Two-electron density-matrix bounds for quartet BC, (7e, 8o)

The bond length is set to 1.48 Å. H is the Coulomb Hamiltonian of 7 electrons in the 8 natural orbitals of a ⁴A₂ CASSCF/cc-pVTZ solution, with 2 inner orbitals (2 a₁) kept full. This finite model is defined by its integrals in double precision, and its lower bounds say nothing about the continuum.

Orbitals (C2v labels; main atomic weights):
1 (a₁): σ; C 2s 52%, B 2s 23%
2 (a₁): mixed σ; C 2p 42%, B 2s 27%, C 2s 26%
3 (a₁): mixed σ; B 2p 40%, B 2s 30%
4 (b₁), 5 (b₂): π; C 2p 61%, B 2p 38%
6 (b₁), 7 (b₂): π*; B 2p 61%, C 2p 38%
8 (a₁): σ*; B 2p 35%, C 2p 25%, B 2s 18%

The determinant Φ with occupations |22111000⟩ and unpaired spins up lies at −62.3218 hartree. E is H's lowest quartet eigenvalue, in millihartree (mEh) from there, and −E will be called the correlation energy. How closely does each positivity condition bound E, and what does it forbid?

Energy bounds are rounded outwards (lower ones down, upper ones up). The gaps and percentages that follow come from the printed numbers, and are rounded down where marked ≥.

⟨H⟩ is linear in the one- and two-electron density matrices (the moments), so its minimum under conditions that every state obeys is a lower bound, here certified in interval arithmetic. The minimizing moments are called the optimum. With annihilators a, occupations n = a†a and their total N, ⟨B†B⟩ ≥ 0 for any linear combination B of monomials aa (D), a†a† (Q) or a†a (G). For aaa (T1) or a†aa (T2), the three-electron terms cancel in ⟨B†B + BB†⟩ ≥ 0. With S_z = S = 3/2, the sum rules are ⟨X(N↑ − 5)⟩ = ⟨X(N↓ − 2)⟩ = ⟨XS₊⟩ = 0 for X = 1 or a†a. They fix 10 ↑↑, 10 ↑↓ and 1 ↓↓ electron pairs, and 3, 18 and 15 hole pairs. The 876 distinct moments fill blocks of these sizes.
operators | A₁ | A₂ | B₁ | B₂
D, Q, ΔS_z = 0 | 24 | 8 | 16 | 16
D, Q, ΔS_z = ±1 | 8 | 4 | 8 | 8
G, ΔS_z = 0 | 48 | 16 | 32 | 32
G, ΔS_z = ±1 | 24 | 8 | 16 | 16
T1, ΔS_z = ±1/2 | 64 | 48 | 56 | 56
T1, ΔS_z = ±3/2 | 12 | 16 | 14 | 14
T2, ΔS_z = ±1/2 | 224 | 144 | 184 | 184
T2, ΔS_z = ±3/2 | 64 | 48 | 56 | 56

H couples Φ by V = 96 mEh to a function with occupations |21201100⟩ that lies Δ = 441 above it, so those two alone reach about Δ/2 − √(V² + Δ²/4) = −20. Full CI (352 ⁴A₂ functions) gives a state Ψ with the leading weights |22111000⟩ 0.896, |21201100⟩ 0.021, |21210010⟩ 0.021, |22100110⟩ 0.0058, |20111200⟩ 0.0058, |20111020⟩ 0.0058 and occupations 1.975, 1.900, 1.031, 0.976, 0.976, 0.060, 0.060, 0.021. Ψ proves E ≤ −92.564 and is numerically exact, so a lower bound's gap to that is its own slack. Among cheaper upper bounds, CISD (83 functions) gives −86.3, CISDT (220 functions) gives −90.4 and CISDTQ (330 functions) gives −92.513, with excitations counted by orbital occupations.

In the ladder, Pauli caps each spin orbital at one electron. An eigenvalue is the least value of a condition's mean square over B with coefficients of norm 1, and the last column has those below −10⁻⁵ of the next two conditions, at each optimum.
conditions | E ≥ | gap | gap over −E | seconds | eigenvalues
D | −2521 | 2428.436 | 2624% | 0.3 | Q −2.2, G −9.2
D+Pauli | −1831 | 1738.436 | 1878% | 0.3 | Q −0.97, G −3.2
DQ | −660 | 567.436 | 613% | 0.3 | G −1.2, T1 −0.33
DG | −112.9 | 20.336 | 22% | 0.5 | Q −0.025, T1 −0.027
DQG | −106.00 | 13.436 | 15% | 0.5 | T1 −0.015, T2 −0.017
DQG+T1 | −99.11 | 6.546 | 7.1% | 1.0 | T2 −0.0057
DQG+T2 | −93.192 | 0.628 | 0.68% | 7.1 | T1 −0.00025
DQG+T1+T2 | −93.177 | 0.613 | 0.66% | 8.5 | –

D alone lets orbital 2 [mixed σ] hold 3.12 electrons, and Pauli closes 28% of the D gap.

The D+Pauli optimum violates Q, for example on orbitals 1 [σ] and 2 [mixed σ]. Take B₁ = a†₂↑a†₂↓ and B₂ = a†₁↑a†₁↓.
rounded mean of | Ψ | D+Pauli
B₁†B₁ = (1−n₂↑)(1−n₂↓) = 1 − n₂↑ − n₂↓ + n₂↑n₂↓ | 0.013 | −0.002
B₂†B₂ = (1−n₁↑)(1−n₁↓) = 1 − n₁↑ − n₁↓ + n₁↑n₁↓ | 0.003 | −0.129
B₁†B₂ = a₂↓a₂↑a†₁↑a†₁↓ = a†₁↑a†₁↓a₂↓a₂↑ | 0.004 | −0.699
The last column's −0.129 for B₂ is already impossible, and the cross term makes it worse. For B = B₁ + B₂, ⟨B†B⟩ = −0.002 − 0.129 − 2×0.699 = −1.529, against 0.024 in Ψ. In all, Q closes 67% of the D+Pauli gap. Imposing this 2×2 block alone gives E ≥ −1786, or 3.8% of the gain from Q. All of Q on these 2 orbitals gives E ≥ −1771, or 5.1% of that gain.

The DQ optimum violates G, for example on orbitals 4 [π] and 6 [π*]. Take B₁ = a†₆↑a₄↓ and B₂ = a†₄↑a₆↓.
rounded mean of | Ψ | DQ
B₁†B₁ = n₄↓(1−n₆↑) = n₄↓ − n₄↓n₆↑ | 0.001 | −0.117
B₂†B₂ = (1−n₄↑)n₆↓ = n₆↓ − n₄↑n₆↓ | 0.000 | −0.154
B₁†B₂ = a†₄↓a₆↑a†₄↑a₆↓ = −a†₄↑a†₄↓a₆↓a₆↑ | 0.000 | 0.494
The last column's −0.154 for B₂ is already impossible, and the cross term makes it worse. For B = B₁ − B₂, ⟨B†B⟩ = −0.117 − 0.154 − 2×0.494 = −1.259, against 0.001 in Ψ. In all, G closes 98% of the DQ gap. Imposing this 2×2 block alone gives E ≥ −642, or 3.2% of the gain from G. All of G on these 2 orbitals gives E ≥ −638, or 4.0% of that gain.

The DG optimum violates Q, for example on orbitals 4, 5 [π] and 6, 7 [π*]. Take B₁ = a†₆↑a†₇↑ and B₂ = a†₄↑a†₅↑.
rounded mean of | Ψ | DG
B₁†B₁ = (1−n₆↑)(1−n₇↑) = 1 − n₆↑ − n₇↑ + n₆↑n₇↑ | 0.906 | 0.893
B₂†B₂ = (1−n₄↑)(1−n₅↑) = 1 − n₄↑ − n₅↑ + n₄↑n₅↑ | 0.008 | −0.002
B₁†B₂ = a₇↑a₆↑a†₄↑a†₅↑ = a†₄↑a†₅↑a₇↑a₆↑ | −0.074 | −0.088
The last column's −0.002 for B₂ is already impossible, and the cross term makes it worse. For B = B₁ + 7B₂, ⟨B†B⟩ = 0.893 − 49×0.002 − 14×0.088 = −0.437, against 0.262 in Ψ. In all, Q closes 34% of the DG gap. Imposing this 2×2 block alone gives E ≥ −112.7, or 2.9% of the gain from Q. All of Q on these 4 orbitals gives E ≥ −112.30, or 8.7% of that gain.

The DQG optimum violates T1, for example on orbitals 1 [σ] and 6, 7 [π*]. For B = a₇↑a₆↑a₁↓ (braces are anticommutators), {B†, B} = n₁↓n₆↑n₇↑ + (1−n₁↓)(1−n₆↑)(1−n₇↑) = 1 − n₁↓ − n₆↑ − n₇↑ + n₁↓n₆↑ + n₁↓n₇↑ + n₆↑n₇↑ has the mean 0.013 in Ψ, but −0.003 in that optimum. In all, T1 closes 51% of the DQG gap. Imposing this inequality alone gives E ≥ −105.97, or 0.4% of the gain from T1. All of T1 on these 3 orbitals gives E ≥ −105.97, or 0.4% of that gain.

The DQG optimum violates T2, for example on orbitals 1 [σ], 2 [mixed σ] and 6 [π*]. Take B₁ = a†₆↓a₂↓a₁↓ and B₂ = a†₂↑a₆↑a₁↓.
rounded mean of | Ψ | DQG
{B₁†, B₁} = n₁↓n₂↓(1−n₆↓) + (1−n₁↓)(1−n₂↓)n₆↓ = n₆↓ + n₁↓n₂↓ − n₁↓n₆↓ − n₂↓n₆↓ | 0.9069 | 0.8413
{B₂†, B₂} = n₁↓(1−n₂↑)n₆↑ + (1−n₁↓)n₂↑(1−n₆↑) | 0.0132 | 0.0030
{B₁†, B₂} = [n₁↓ + (1−n₁↓)]a†₂↑a†₂↓a₆↓a₆↑ = a†₂↑a†₂↓a₆↓a₆↑ | −0.0726 | −0.0735
In the last column the cross term's size exceeds the Cauchy–Schwarz limit √(0.8413×0.0030) = 0.0502. For B = B₁ + 8B₂, ⟨B†B + BB†⟩ = 0.8413 + 64×0.0030 − 16×0.0735 = −0.1427, against 0.5901 in Ψ. In all, T2 closes 95% of the DQG gap. Imposing this 2×2 block alone gives E ≥ −105.98, or 0.2% of the gain from T2. All of T2 on these 3 orbitals gives E ≥ −105.97, or 0.2% of that gain.

The DQG+T1 optimum violates T2, for example on orbitals 1 [σ], 2, 3 [mixed σ], 4, 5 [π] and 6, 7 [π*]. Take B₁ = a†₂↑a₇↓a₅↓, B₂ = a†₂↑a₆↓a₄↓, B₃ = a†₃↑a₂↓a₁↓ and B₄ = a†₂↑a₂↓a₁↓, with {B₁†, B₃} = {B₂†, B₃} = 0.
rounded mean of | Ψ | DQG+T1
{B₁†, B₁} = (1−n₂↑)n₅↓n₇↓ + n₂↑(1−n₅↓)(1−n₇↓) = n₂↑ − n₂↑n₅↓ − n₂↑n₇↓ + n₅↓n₇↓ | 0.9696 | 0.9532
{B₂†, B₂} = (1−n₂↑)n₄↓n₆↓ + n₂↑(1−n₄↓)(1−n₆↓) | 0.9696 | 0.9532
{B₃†, B₃} = n₁↓n₂↓(1−n₃↑) + (1−n₁↓)(1−n₂↓)n₃↑ | 0.0052 | 0.0132
{B₄†, B₄} = n₁↓(1−n₂↑)n₂↓ + (1−n₁↓)n₂↑(1−n₂↓) | 0.0032 | 0.0021
{B₁†, B₂} = [(1−n₂↑) + n₂↑]a†₅↓a†₇↓a₆↓a₄↓ = a†₅↓a†₇↓a₆↓a₄↓ | 0.0007 | 0.0009
{B₁†, B₄} = [(1−n₂↑) + n₂↑]a†₅↓a†₇↓a₂↓a₁↓ = a†₅↓a†₇↓a₂↓a₁↓ | 0.0252 | 0.0283
{B₂†, B₄} = [(1−n₂↑) + n₂↑]a†₄↓a†₆↓a₂↓a₁↓ = a†₄↓a†₆↓a₂↓a₁↓ | 0.0252 | 0.0283
{B₃†, B₄} = −[n₁↓n₂↓ − (1−n₁↓)(1−n₂↓)]a†₂↑a₃↑ = (1 − n₁↓ − n₂↓)a†₂↑a₃↑ | 0.0011 | 0.0045
For B = B₁ + B₂ + 7B₃ − 23B₄, the last column gives ⟨B†B + BB†⟩ = 0.9532 + 0.9532 + 49×0.0132 + 529×0.0021 + 2×0.0009 − 46×0.0283 − 46×0.0283 − 322×0.0045 = −0.3867, against 1.2156 in Ψ. In all, T2 closes 91% of the DQG+T1 gap. Imposing this 4×4 block alone gains next to nothing. All of T2 on these 7 orbitals gives E ≥ −98.68, or 7.2% of the gain from T2.

The optima's moments, here and above, are uncertified. In this selection, n with no arrow counts both spins, and S is an orbital's spin.
rounded mean of | Ψ | DQG+T1+T2 | DQG+T1 | DQG | DQ
n₁ | 1.975 | 1.974 | 1.970 | 1.963 | 1.306
n₂ | 1.900 | 1.895 | 1.860 | 1.820 | 1.161
n₃ | 1.031 | 1.032 | 1.028 | 1.034 | 0.839
n₄, n₅ | 0.976 | 0.976 | 0.984 | 0.997 | 1.008
n₆, n₇ | 0.060 | 0.062 | 0.075 | 0.080 | 0.691
n₈ | 0.021 | 0.021 | 0.024 | 0.028 | 0.296
a†₆↑a†₆↓a₂↓a₂↑ | −0.073 | −0.073 | −0.075 | −0.073 | −0.298
a†₈↑a†₈↓a₁↓a₁↑ | −0.036 | −0.037 | −0.045 | −0.055 | 0.006
a†₈↑a†₈↓a₂↓a₂↑ | −0.021 | −0.022 | −0.029 | −0.030 | −0.025
S₄·S₅ | 0.230 | 0.229 | 0.221 | 0.210 | 0.149
S₃·S₄ | 0.228 | 0.227 | 0.219 | 0.210 | 0.119

So −93.177 ≤ E ≤ −92.564. CISD provably holds at least 86.3/106.00 ≥ 81.4% of the correlation energy by DQG, and 86.3/93.177 ≥ 92.6% by DQG+T1+T2.